Weighted clusters for the spin-1 bilinear-biquadratic model on the frustrated bilayer honeycomb lattice, J = (1, 1, 1), b = 0.5

Spins 1 sit on the infinite frustrated bilayer honeycomb lattice. Its 2D cell has four sites (A1 to A4), and A4(−1,0) is A4 shifted by (−1,0) cells. Each cell's 14 bonds form three symmetry classes:
class 1, J₁ = 1: A1–A4, A1–A4(−1,0), A1–A4(0,−1), A2–A3, A2–A3(1,0), A2–A3(0,1) (in a layer, making separate nets)
class 2, J₂ = 1: A1–A3, A2–A4 (rungs, making dimers)
class 3, J₃ = 1: A1–A2, A1–A2(−1,0), A1–A2(0,−1), A3–A4, A3–A4(−1,0), A3–A4(0,−1) (diagonals between the layers, making separate nets)
H = Σ J [Sᵢ·Sⱼ + b (Sᵢ·Sⱼ)²] counts each bond once, with b = 0.5 and ħ = 1. Bound the ground-state energy per site, e.

Bounds are rounded outwards (lower ones down, upper ones up). Gaps and percentages come from the printed numbers.

Let c₁, c₂, c₃ be the means of ⟨S·S⟩ over each class and q₁, q₂, q₃ those of ⟨(S·S)²⟩ over each class. Then e = 1.5 c₁ + 0.5 c₂ + 1.5 c₃ + 0.75 q₁ + 0.25 q₂ + 0.75 q₃. One bond has S·S = −2, −1, 1 at total spin 0, 1, 2, with levels 0, −0.5, 1.5. Term by term, e ≥ −(7/2) × 0.5 = −1.7500.

Any state bounds e from above. These repeat a unit along the given cell vectors, perhaps with commuting or disjoint gates on top, so that interval arithmetic can evaluate them on the infinite lattice.
optimized unit | repeated by | e ≤
four unentangled spins | (1,0) (0,1) | 0.75 + 10⁻⁶
two 10-site clusters | (2,−3) (1,1) | 0.6478
two 10-site clusters joined by five 3-site and one 2-site gate | (2,−5) (1,0) | 0.6000

For Anderson's cluster bound, spread one cell's total couplings, 6 for c₁, 2 for c₂, 6 for c₃, 3 for q₁, 1 for q₂ and 3 for q₃, over the matching terms in a cluster, to make an operator W. Averaged over its symmetry copies, ⟨W⟩ = 4e in the ground state, so e ≥ λ/4 for its lowest eigenvalue λ. The weights can be tuned, and other terms added with weights that cancel over equivalent places, since neither changes that average. These are six of 29 clusters tried with tuned weights, each the best trade-off of bound and simplicity in its size range, except V, picked as a weaker contrast:
I, a tetrahedron: A1, A2, A3, A4
II, A1 with four of its seven neighbours: A1, A3, A4, A4(−1,0), A4(0,−1)
III, A1 with six of its seven neighbours: A1, A4, A3, A4(−1,0), A4(0,−1), A2(−1,0), A2(0,−1)
IV, a class-2 bond with its six neighbours: A1, A3, A2, A4, A2(−1,0), A2(0,−1), A4(−1,0), A4(0,−1)
V, a class-3 bond with six of its ten neighbours: A1, A2, A3, A4, A1(1,0), A1(0,1), A2(−1,0), A2(0,−1)
VI, a tetrahedron with six of its eight neighbours: A1, A2, A3, A4, A1(1,0), A1(0,1), A3(1,0), A3(0,1), A2(−1,0), A2(0,−1)

The table has certified lower bounds on e, with the number of free weights in brackets. The gap is from a row's best bound to the best trial state's energy, relative to 1.7333, that state's depth below the infinite-temperature energy 7/3.
cluster | sites | bonds by class | equal weights | tuned weights | added pair terms | added four-site terms | gap | seconds
I | 4 | 2+2+2 | −0.2948 | none free | none free | none free | 52% | <0.1
II | 5 | 3+1+3 | −0.1457 | none free | none free | none free | 43% | <0.1
III | 7 | 5+3+5 | −0.0124 | 0.3692 (10) | 0.3696 (16) | 0.3718 (45) | 13% | 1
IV | 8 | 6+4+6 | 0.1107 | 0.4354 (2) | none free | none free | 9.5% | 0.5
V | 8 | 6+2+6 | 0.1461 | 0.2881 (6) | 0.2902 (8) | 0.2938 (13) | 18% | 1
VI | 10 | 8+4+8 | 0.0633 | 0.4388 (20) | 0.4420 (36) | not run | 9.1% | 37
On VI, tuned weights close 70% of the gap from 0.0633 and added pair terms 0.60%. The 7 sites of III beat the 8 of V by 0.078.

Number the sites of IV from 1 to 8. Each row's terms share its weight evenly.
for | terms | equal weight | mean in a ground state of that W | tuned weight
c₁ | 1–4, 1–7, 1–8, 2–3, 2–5, 2–6 | 6 | −0.626 | 6
c₂ | 1–2 | 0.5 | 0.853 | 1.11
c₂ | 3–4, 5–7, 6–8 | 1.5 | −1.000 | 0.89
c₃ | 1–3, 1–5, 1–6, 2–4, 2–7, 2–8 | 6 | −0.626 | 6
q₁ | 1–4, 1–7, 1–8, 2–3, 2–5, 2–6 | 3 | 1.332 | 3
q₂ | 1–2 | 0.25 | 1.147 | 1.66
q₂ | 3–4, 5–7, 6–8 | 0.75 | 1.000 | −0.66
q₃ | 1–3, 1–5, 1–6, 2–4, 2–7, 2–8 | 3 | 1.332 | 3
Equal weights let c₂ be −1.000 on 3–4 but 0.853 on the equivalent 1–2. Tuning gives these two terms the weights 0.30 and 1.1, and both means become 0.906 in a mixture of the tuned W's lowest states. For total Sᶻ = 2, 3, 4, 5, 6, W's lowest levels are 1.7414, 1.7414, 1.7414, 2.5229, 6.9667, and no other sector goes below the least of them. With these rounded weights, interval Cholesky factorization proves W ≥ 1.7413, so e ≥ 0.4353. The table's 0.4354 comes from a separate certificate, with the weights tuned to seven decimals.

The best lower bound is the table's entry for VI with added pair terms, whose certificate isn't printed. So 0.4420 ≤ e ≤ 0.6000, which is 0.1500 to 0.3080 below the unentangled state's 0.75. Diagonalizing 12 sites with periods (1,1) (1,−2) gives an uncertified 0.4571.
uncertified mean | optimum of cluster VI | best trial state | difference × coefficient in e
c₁ | −1.1020 | −1.0482 | 0.0807
c₂ | 0.9012 | 0.9482 | 0.0235
c₃ | −1.1022 | −1.0386 | 0.0954
q₁ | 2.0212 | 2.0025 | −0.0140
q₂ | 1.0635 | 1.0302 | −0.0083
q₃ | 2.0213 | 1.9956 | −0.0193
The last column adds up to 0.1580, which is cluster VI's gap.

Retuning cluster IV, without added terms, at other values of b gives these bounds, beside some of its uncertified means:
b | e ≥ | q₁ | q₂ | q₃
−0.1 | −3.7069 | 2.20 | 1.00 | 2.20
0.1 | −2.2980 | 2.16 | 1.00 | 2.16
0.3 | −0.9124 | 2.12 | 1.01 | 2.12
0.7 | 1.4461 | 1.31 | 1.11 | 1.31
0.9 | 2.3256 | 1.23 | 1.20 | 1.23
1.3 | 3.9499 | 1.06 | 1.39 | 1.06
Used as a trial state at another b, the original ground state has energy e + (1.5 q₁ + 0.5 q₂ + 1.5 q₃)(b − 0.5), which can't be below that row's bound. Since e ≤ 0.6000, b = 0.9 gives 1.5 q₁ + 0.5 q₂ + 1.5 q₃ ≥ (2.3256 − 0.6000)/0.4 ≥ 4.314 and b = −0.1 gives 1.5 q₁ + 0.5 q₂ + 1.5 q₃ ≤ (−3.7069 − 0.6000)/(−0.6) ≤ 7.179.